A Delsarte–Yudin test of orthogonal simplices with 6 and 6 vertices as a ground state of 1/(r² + 1)² on S⁹

N = 12 classical particles lie on the unit sphere in ℝ¹⁰, and r is the chord between two. The energy E sums 1/(r² + 1)² over all 66 pairs, and E₀ is its minimum. The candidate is the vertices of regular simplices of 6 and 6 points, centred at 0 in mutually orthogonal subspaces.

Bounds are rounded outwards (lower ones down, upper ones up). Unlike other decimals, differences from a bound (also as percentages) use its printed value.

The simplices contain 30 pairs with inner product −1/5, and the other 36 pairs are orthogonal.

With t = x·y = 1 − r²/2, a pair has f(t) = 1/(3 − 2t)². The zonal polynomials of S⁹ are P₁ = t, P₂ = (10t² − 1)/9, P₃ = (4t³ − t)/3, … Decimals are calculated from unrounded values, and then rounded.
t | partners n | f | P₂ | P₃
−1/5 | 5 | 25/289 | −1/15 | 7/125
0 | 6 | 1/9 | −1/9 | 0
So E/N = ½ Σ n f = 953/1734. The candidate's structure factors S_k = 1 + Σ n P_k are S₁ = 0, S₂ = 0, S₃ = 32/25, so it's a 2-design. Any configuration's S_k are sums of squares, and for h = Σ c_k P_k,
2E/N = 12c₀ − h(1) + Σ n (f − h) + Σ_(k≥1) c_k S_k.
A bound needs h ≤ f and c₁, c₂, … ≥ 0.

Interpolating f at its own −1/5, −1/5, 0, 0 gives Newton coefficients 25/289, 500/4913, 4700/44217, 12800/132651, and h = 16661/132651 + (22852/132651) P₁ + (1922/14739) P₂ + (3200/44217) P₃. It proves E₀/N ≥ 0.50327, and misses the candidate by (c₃S₃)/2 ≈ 0.0463.

In an ideal 2-design, the 11 partners would have Σt = −1, Σt² = 1/5. Radau quadrature puts them at −1 and the root of 25t + 2, with weights 0.13, 10.87. The divided differences of f at −1, −2/25, −2/25 are
order 0: 1/25, 625/6241, 625/6241
order 1: 408/6241, 62500/493039
order 2: 32900/493039
Newton's products expand as
t + 1 = 1 + P₁
(t + 1)(t + 2/25) = 9/50 + (27/25) P₁ + (9/10) P₂
So h = 0.1173854 + (67764/493039) P₁ + (29610/493039) P₂. The slack f − h = (100/493039)(t + 1)(t + 2/25)²(691 − 329t)/(3/2 − t)² is nonnegative on [−1, 1). Hence E₀/N ≥ (12c₀ − h(1))/2 ≈ (12 × 0.1173854 − 0.314883)/2, and
0.54687 ≤ E₀/N ≤ 0.54960.

These bounds differ by 0.00273, which is 1.7% of the 0.163 saved over random positions. Of the slack, 56.1% comes from t = −1/5 and 43.9% from t = 0. The best of 100 numerical descents has the candidate's energy, to 0.01% of the gap, so its optimality is left open here.

Lower degrees give 0.5432 (degree 1, contacts at −0.091).